An infinite triangular strip of Be, with a cell of 4.2 bohr and model ions

The chain runs along x with period a = 4.2 bohr, and each cell holds Be at (0, 1.8, 0), (1/2, −1.8, 0), given as (x/a, y, z) with y and z in bohr. The atoms are clamped model ions, with Z = 2, r_c = 1 for Be. They repel as point charges, and attract an electron by −Z[erf(2r/r_c + 2) + erf(2r/r_c − 2)]/2r. Electrons, N = 4 per cell, move in all of three-dimensional space with kinetic energy p²/2 and repulsion 1/r (atomic units). Bound the ground-state energy per cell, e, in the limit of long periodic supercells. Then do the same for a second geometry (square tube), with N = 8. That chain runs along x with period a = 4.2 bohr, and each cell holds Be at ±(0, 2.1, 2.1), ±(0, 2.1, −2.1), given as (x/a, y, z) with y and z in bohr.

Bounds are rounded outwards (lower ones down, upper ones up). Gaps, percentages and bounds on energy differences come from the printed numbers.

From below. Replace the repulsion by erf(r/s)/r with s = 2.3, which is smaller and has a positive Fourier transform. Its energy then lies above its tangent at any reference charge (Onsager). Neutralize each ion by Gaussian clouds ∝ exp(−r²/w²), with the charges 2 (w = 2). The electrons become independent, and a cloud of charge q adds q erf(r/√(w² + s²))/r to its ion's potential, which makes it short-ranged:

r | 0.7 | 1 | 3 | 4 | 6
Be | 0.16 | −0.29 | −0.11 | −0.032 | −0.0018

The constants per cell are −N/(s√π) = −0.9812 for the electrons' self-energy, −1.2381 for the clouds', and 0.4065 from the leftover repulsions Σqq′ erfc(d/√(w² + w′² + s²))/d between sites at distance d. They come from these pairs, at unrounded d:

pair | d | number per cell | energy
Be–Be | 4.168 | 2 | 0.2033
Be–Be | 4.200 | 2 | 0.1967
Be–Be | 7.256 | 2 | 0.0054
Be–Be | 8.400 | 2 | 0.0011
others | – | – | 1×10⁻⁵

Neumann walls can only lower the levels, so cut space at a centred tube of cross-section 15 × 12. Outside it the potential exceeds −0.0047, so nothing there lies below the Fermi level, −0.0649. Each screened ion's potential is negative from the walls on, so adding its mirror images lowers the potential inside and makes it periodic. Those bands are certified with 1518 cosine and plane waves, where a Schur complement for the others costs 0.00025 (partly a fixed safety margin on the levels), and on 37 k-points, where concavity in k costs 0.00082. With both allowances they sum to at least −0.8253, and the occupied ones, with all but the farthest waves' part of that complement, are:

band | parity | near k = 0 | sampled range | electrons | energy
1 | even in z | −0.384 | −0.384 to −0.108 | 2 | −0.5830
2 | even in z | −0.182 | −0.182 to −0.021 | 1.46 | −0.2010
3 | odd in z | −0.081 | −0.081 to 0.197 | 0.54 | −0.0404
The energies total −0.8244. Concavity, the farthest waves and rounding take off another 0.0009.

From above. Take Bloch orbitals that vanish on the walls (1305 waves, periodic parts frozen around each of 13 k-points). Confining the electric field to the tube can only raise its energy (Thomson), which bounds the electrostatics by an Ewald sum over mirror images, whose cores only repel. The freezing damps exchange at separation r by no more than a factor 1 − (r/30)², and what lies beyond is negative and dropped.

trial state | kinetic | ions and Hartree ≤ | exchange ≤ | e ≤ | time
unpolarized | 0.9055 | −1.9506 | −0.7867 | −1.831 | 2 s

The lower bound depends on the clouds as follows, each with its own s. The sums list the three constants in the order above, and gaps are relative to the trial state's exchange energy.

clouds | s | constants + bands | e ≥ | gap to −1.831, over 0.7867 | time
points (w = 0) | 2.8 | −0.8060 − 1.6120 + 0.1326 − 0.5376 | −2.823 | 126% | 1 s
2 (w = 2) | 2.3 | −0.9812 − 1.2381 + 0.4065 − 0.8253 | −2.639 | 103% | 1 s

At fixed clouds, s trades two losses, measured here in the best trial state: the dropped repulsion erfc(r/s)/r, mirror images included, and the energy of the density's fluctuations about its mean.

s | dropped repulsion | fluctuations | constants + bands | e ≥
1 | 0.0660 | 1.53 | −2.2568 − 1.5045 + 0.1866 − 0.1110 | −3.686
1.6 | 0.173 | 0.749 | −1.4105 − 1.3889 + 0.2645 − 0.3064 | −2.842
2.3 | 0.362 | 0.402 | −0.9812 − 1.2381 + 0.4065 − 0.8253 | −2.639
2.9 | 0.566 | 0.262 | −0.7782 − 1.1142 + 0.5669 − 1.4185 | −2.744
3.4 | 0.756 | 0.194 | −0.6638 − 1.0205 + 0.7216 − 1.9586 | −2.922

The walls can also be moved in. The spreads are the electrons' uncertified rms y and z.

tube | potential outside ≥ | e ≥ (Neumann) | spread | e ≤ (Dirichlet) | spread
10 × 7 | −0.16 | −2.821 | some at the floor | −1.649 | 2.12, 1.18
13 × 10 | −0.022 | −2.654 | 2.22, 1.63 | −1.813 | 2.31, 1.45
15 × 12 | −0.0047 | −2.639 | 2.19, 1.64 | −1.831 | 2.28, 1.61

So −2.639 ≤ e ≤ −1.831, a gap of 0.202 per electron. Per cell it is 103% of the trial exchange energy and 44% of the upper bound's size. Narrowing the tube to 10 × 7 costs 0.182 below and 0.182 above, and there the proved floor outside, which is not sharp, limits the Fermi level. At s = 2.3 the two losses make up 44.8% and 49.8% of the gap, and the band sum's allowances 0.1%, which leaves 5.3% for the rest.

The second chain. With s = 2.1 and the clouds 2 (w = 2), the pair terms include 0.699 from 8 Be–Be at 4.200, 0.115 from 10 Be–Be at 5.940, 0.008 from 4 Be–Be at 7.275 and 0.001 from 4 Be–Be at 8.400. In a tube of 16 × 16, the floor outside is −0.0034 and the bands fill to −0.0436:

band | parity | near k = 0 | sampled range | electrons | energy
1 | even in y, even in z | −0.403 | −0.403 to −0.134 | 2 | −0.622
2 | odd in y, even in z | −0.258 | −0.258 to 0.014 | 1.73 | −0.327
3 | even in y, odd in z | −0.258 | −0.258 to 0.014 | 1.73 | −0.327
4 | even in y, even in z | −0.077 | −0.117 to 0.045 | 0.92 | −0.067
5 | odd in y, odd in z | −0.115 | −0.115 to 0.142 | 0.97 | −0.091
6 | even in y, even in z | −0.068 | −0.068 to 0.187 | 0.65 | −0.038
The energies total −1.472. Concavity, the farthest waves and rounding take off another 0.002.

trial state | kinetic | ions and Hartree ≤ | exchange ≤ | e ≤ | time
unpolarized | 1.851 | −3.925 | −1.602 | −3.67 | 6 s

clouds | s | constants + bands | e ≥ | gap to −3.67, over 1.602 | time
points (w = 0) | 2.7 | −1.672 − 3.343 + 0.225 − 0.956 | −5.75 | 130% | 3 s
2 (w = 2) | 2.1 | −2.149 − 2.562 + 0.824 − 1.474 | −5.37 | 106% | 3 s

s | dropped repulsion | fluctuations | constants + bands | e ≥
0.95 | 0.127 | 3.26 | −4.751 − 3.025 + 0.389 − 0.216 | −7.61
1.5 | 0.335 | 1.64 | −3.009 − 2.820 + 0.546 − 0.560 | −5.85
2.1 | 0.690 | 0.933 | −2.149 − 2.562 + 0.824 − 1.474 | −5.37
2.6 | 1.09 | 0.635 | −1.736 − 2.350 + 1.146 − 2.585 | −5.53
3.2 | 1.67 | 0.431 | −1.410 − 2.114 + 1.636 − 4.190 | −6.08

tube | potential outside ≥ | e ≥ (Neumann) | spread | e ≤ (Dirichlet) | spread
11 × 11 | −0.15 | −5.66 | some at the floor | −3.37 | 2.40, 2.40
14 × 14 | −0.018 | −5.39 | 2.61, 2.61 | −3.64 | 2.56, 2.56
16 × 16 | −0.0034 | −5.37 | 2.59, 2.59 | −3.67 | 2.60, 2.60

So −5.37 ≤ e ≤ −3.67, a gap of 0.213 per electron. Per atom (2 in the first cell and 4 in the second), the second energy minus the first lies between −0.43 and 0.41, though the upper bounds alone differ by −0.002.